Proving Temple's hypothesis for ¹Σ⁺, ³Σ⁺ and ³Π in Li₂H⁵⁺ (line with spacings R and 2R, R = 1 bohr)

Two electrons move in the continuum around fixed nuclei: Li(1), Li(2) and H lie on a line in that order, with spacings R and 2R, where R = 1. In atomic units Ĥ = h₁ + h₂ + 1/r₁₂, with h = −∇²/2 − 3/r_Li(1) − 3/r_Li(2) − 1/r_H. Energies omit the nuclear repulsion, 9/1 + 3/2 + 3/3 = 11.5. The point group is C∞v, of whose rotations about the z axis only multiples of 45° are used to sort the states. In each of the sectors ¹Σ⁺ (totally symmetric), ³Σ⁺ and ³Π (transforming like x), the levels are E₀ ≤ E₁ ≤ …, with each multiplet counted once. How much repulsion must a bound on E₁ keep for Temple's inequality to bound E₀?

Bounds are rounded outwards (lower ones and ρ down, upper ones up). Gaps and widths come from the printed numbers, and the gaps are rounded up.

For a normalized ψ of K symmetrized correlated Gaussians, λ = ⟨Ĥ⟩ is an upper bound and r = (Ĥ − λ)ψ is the residual. If λ < ρ ≤ E₁, then (Ĥ − E₀)(Ĥ − ρ) ≥ 0, which gives Temple's E₀ ≥ λ − ‖r‖²/(ρ − λ). Even with half its kinetic energy, h is certified to stay above −13.7. So with T the electrons' kinetic energy and any s > 0, Ĥ + c ≥ (T + s)/2 for c = 27.4 + s/2. Dividing the product by Ĥ + c discounts the residual's short wavelengths, and gives the weighted bound E₀ ≥ λ − μ(ρ + c)/(ρ − λ) for a certified μ ≥ 2⟨r|(T + s)⁻¹|r⟩. Both norms are rounded up far enough to cover the rounding of λ.

The states of h below −1.16 are counted by the eigenvalues above 1 of its Birman–Schwinger kernel. Expanding that in 1950 Sturmians, with a bound on the rest, shows that eigenvalue number 31 is at most 0.972, so there are only 30: 10×σ + 6×π + 3×δ + φ. Gaussian orbitals |i⟩ approximate those, and 3×σ + 2×π more, marked °, allow for correlation. Bounds on their residuals prove h ≥ Σ eᵢ|i⟩⟨i| − 1.16(1 − P), where P projects on all 37. These are the main ones used below, with their radius about the centre of charge, their mean inverse distance from each kind of centre (which shows where they sit) and their e:

orbital | √⟨r²⟩ | ⟨1/r_Li(1)⟩ | ⟨1/r_Li(2)⟩ | ⟨1/r_H⟩ | e
1σ | 0.720 | 1.99 | 2.17 | 0.42 | −8.615
2σ | 0.872 | 2.22 | 2.05 | 0.42 | −6.740
1π | 1.23 | 0.97 | 1.01 | 0.40 | −3.871
3σ | 1.67 | 0.62 | 0.90 | 0.74 | −3.401
4σ | 1.8 | 0.83 | 0.67 | 0.63 | −2.939
5σ | 1.9 | 0.86 | 0.81 | 0.34 | −2.626
2π | 1.8 | 0.70 | 0.70 | 0.45 | −2.496
6σ | 2.4 | 0.55 | 0.66 | 0.94 | −2.095
3π | 2.6 | 0.51 | 0.55 | 0.34 | −2.016
7σ | 3.0 | 0.44 | 0.46 | 0.41 | −1.741
5π | 3.4 | 0.40 | 0.40 | 0.29 | −1.423
11σ° | 1.7 | 2.22 | 1.89 | 0.37 | −0.703
7π° | 1.9 | 1.45 | 0.92 | 0.36 | −0.530
13σ° | 1.9 | 1.52 | 1.94 | 0.49 | −0.116

Without repulsion a configuration has its bare energy, the sum of its e. A state with an electron outside P is only known to lie above −8.615 − 1.16 = −9.775, a ceiling on every bound from these orbitals. Bazley's projection restores part of the repulsion: by Cauchy–Schwarz, 1/r₁₂ is at least the operator that is (Q r₁₂ Q)⁻¹ on a set Q of configurations and 0 elsewhere, so that replacement lowers every level. A bound is set either by an eigenvalue of the matrix inside Q or by something left outside. Q starts from the lowest two configurations. Each later step adds the lowest one outside if that holds the bound down, and otherwise the one that gains most at that step. The first few give a certificate: with their bare energies D on a diagonal and a rounded matrix M ≥ Q r₁₂ Q, completing squares in D + M⁻¹ − x leaves as many negative ones as there are eigenvalues below x. That is done with the exact M⁻¹ and shown rounded, without terms under 0.0005, and rounding M and x can leave it a little below the table's row for the same configurations. The conclusions use each table's last row, and not these short certificates. Each table also shows how far below λ the two bounds on E₀ fall with that ρ, rounded up.

¹Σ⁺ has 13·14/2 (σ⊗σ) + 8·9/2 (π⊗π) + 3·4/2 (δ⊗δ) + 1·2/2 (φ⊗φ) = 134 configurations. With K = 256 (61 s), λ = −15.7463277, ‖r‖² = 0.439, s = 5, c = 29.9 and μ = 4.27×10⁻⁶.

added to Q | its bare energy | ρ set by | ρ | ρ − λ | Temple gap | weighted gap
nothing |  | 1σ 2σ | −15.355 | 0.3913277 | 1.13 | 0.0001588
(1σ)² | −8.615 − 8.615 = −17.230 | 1σ 2σ | −15.355 | 0.3913277 | 1.13 | 0.0001588
1σ 2σ | −8.615 − 6.740 = −15.355 | Q's matrix | −13.886 | 1.8603277 | 0.236 | 0.0000368
1σ 5σ | −8.615 − 2.626 = −11.241 | Q's matrix | −13.868 | 1.8783277 | 0.234 | 0.0000365
1σ 13σ° | −8.615 − 0.116 = −8.731 | Q's matrix | −13.854 | 1.8923277 | 0.232 | 0.0000363
2σ 11σ° | −6.740 − 0.703 = −7.443 | Q's matrix | −13.839 | 1.9073277 | 0.231 | 0.0000360
2σ 4σ | −6.740 − 2.939 = −9.679 | Q's matrix | −13.823 | 1.9233277 | 0.229 | 0.0000357
all 134 |  | Q's matrix | −13.657 | 2.0893277 | 0.211 | 0.0000332

Dropping the repulsion already gives ρ > λ. For the first three, with x = −13.871:

rows of M | rows of M⁻¹, to four decimals | diagonal of D + M⁻¹ − x
0.832  −0.019  0.051 | 1.2046  0.0272  −0.0336 | −2.1544
−0.019  0.682  −0.130 | 0.0272  1.4883  0.1115 | 0.0043
0.051  −0.130  1.723 | −0.0336  0.1115  0.5898 | 3.2198

The quadratic form is about 3.220(v₃ − 0.010v₁ + 0.035v₂)² − 2.155(v₁ − 0.013v₂)² + 0.0008v₂². Outside Q nothing is below (2σ)² at −13.480, so E₁ ≥ −13.871, against the table's −13.868.

³Σ⁺ has 13·12/2 (σ⊗σ) + 8·7/2 (π⊗π) + 3·2/2 (δ⊗δ) = 109 configurations. With K = 256 (64 s), λ = −14.3942753, ‖r‖² = 0.446, s = 5, c = 29.9 and μ = 3.79×10⁻⁶.

added to Q | its bare energy | ρ set by | ρ | ρ − λ | Temple gap | weighted gap
nothing |  | 1σ 3σ | −12.016 | 2.3782753 | 0.188 | 0.0000285
1σ 2σ | −8.615 − 6.740 = −15.355 | 1σ 3σ | −12.016 | 2.3782753 | 0.188 | 0.0000285
1σ 3σ | −8.615 − 3.401 = −12.016 | 1σ 4σ | −11.554 | 2.8402753 | 0.158 | 0.0000245
1σ 4σ | −8.615 − 2.939 = −11.554 | Q's matrix | −11.460 | 2.9342753 | 0.152 | 0.0000239
1σ 6σ | −8.615 − 2.095 = −10.710 | Q's matrix | −11.446 | 2.9482753 | 0.152 | 0.0000238
2σ 3σ | −6.740 − 3.401 = −10.141 | Q's matrix | −11.441 | 2.9532753 | 0.152 | 0.0000237
1σ 7σ | −8.615 − 1.741 = −10.356 | Q's matrix | −11.436 | 2.9582753 | 0.151 | 0.0000237
all 109 |  | Q's matrix | −11.406 | 2.9882753 | 0.150 | 0.0000235

Dropping the repulsion already gives ρ > λ. For the first three, with x = −11.461:

rows of M | rows of M⁻¹, to four decimals | diagonal of D + M⁻¹ − x
1.164  −0.055  0.083 | 0.8629  0.0234  −0.0372 | −3.0311
−0.055  1.800  −0.141 | 0.0234  0.5596  0.0419 | 0.0046
0.083  −0.141  1.835 | −0.0372  0.0419  0.5499 | 0.4569

The quadratic form is about −3.031(v₁ − 0.008v₂ + 0.012v₃)² + 0.457(v₃ + 0.091v₂)² + 0.0009v₂². Outside Q nothing is below 1σ 5σ at −11.241, so E₁ ≥ −11.461, against the table's −11.460.

³Π has 13·8 (σ⊗π) + 8·3 (π⊗δ) + 3·1 (δ⊗φ) = 131 configurations. With K = 256 (100 s), λ = −11.631114, ‖r‖² = 0.388, s = 5, c = 29.9 and μ = 3.04×10⁻⁵. This ψ also reaches ³Φ, which Bazley's bound puts above −9.775.

added to Q | its bare energy | ρ set by | ρ | ρ − λ | Temple gap | weighted gap
nothing |  | 1σ 2π | −11.111 | 0.520114 | 0.746 | 0.001099
1σ 1π | −8.615 − 3.871 = −12.486 | 1σ 2π | −11.111 | 0.520114 | 0.746 | 0.001099
1σ 2π | −8.615 − 2.496 = −11.111 | 1σ 3π | −10.631 | 1.000114 | 0.388 | 0.000586
1σ 3π | −8.615 − 2.016 = −10.631 | 2σ 1π | −10.611 | 1.020114 | 0.381 | 0.000575
2σ 1π | −6.740 − 3.871 = −10.611 | Q's matrix | −10.556 | 1.075114 | 0.361 | 0.000547
1σ 5π | −8.615 − 1.423 = −10.038 | Q's matrix | −10.545 | 1.086114 | 0.358 | 0.000542
1σ 7π° | −8.615 − 0.530 = −9.145 | Q's matrix | −10.535 | 1.096114 | 0.354 | 0.000538
all 131 |  | Q's matrix | −10.516 | 1.115114 | 0.348 | 0.000529

Dropping the repulsion already gives ρ > λ. For the first three, with x = −10.556:

rows of M | rows of M⁻¹, to four decimals | diagonal of D + M⁻¹ − x
1.323  −0.052  −0.306 | 0.7786  0.0155  0.0955 | −1.1514
−0.052  1.801  0.131 | 0.0155  0.5577  −0.0276 | 0.0027
−0.306  0.131  2.474 | 0.0955  −0.0276  0.4175 | 0.3425

The quadratic form is about −1.151(v₁ − 0.013v₂ − 0.083v₃)² + 0.350(v₃ − 0.075v₂)² + 0.0009v₂². Outside Q nothing is below 2σ 1π at −10.611, so E₁ ≥ −10.611.

Below, E₀ is enclosed by λ and the smallest gap. Separate Ritz calculations bound E₁ from above. The width of E₀'s enclosure is given relative to the ionization energy (the ion's ground energy, from a separate trial function, less this level's upper bound: −8.611 + 15.746 = 7.135 for ¹Σ⁺, −8.611 + 14.394 = 5.783 for ³Σ⁺, −8.611 + 11.631 = 3.020 for ³Π).

sector | leading configurations of E₀ → E₁ (uncertified) | E₀ | width | E₁ | E₁ − E₀
¹Σ⁺ | (1σ)² (97%) → 1σ 2σ (97%) | [−15.7463609, −15.7463277] | 0.00047% | [−13.657, −13.490] | [2.089, 2.257]
³Σ⁺ | 1σ 2σ (over 99%) → 1σ 3σ (96%) | [−14.3942988, −14.3942753] | 0.00041% | [−11.406, −11.392] | [2.988, 3.003]
³Π | 1σ 1π (98%) → 1σ 2π (94%) | [−11.631643, −11.631114] | 0.018% | [−10.516, −10.490] | [1.115, 1.142]

The second Ritz value of ψ's Gaussians, −11.365 in ³Σ⁺ and −10.475 in ³Π, is above E₁ and would be a false ρ. The lowest triplet is ³Σ⁺, as the same methods give ³Π ≥ −11.631643, ³Δ ≥ −10.272 and at least −9.775 in every other sector.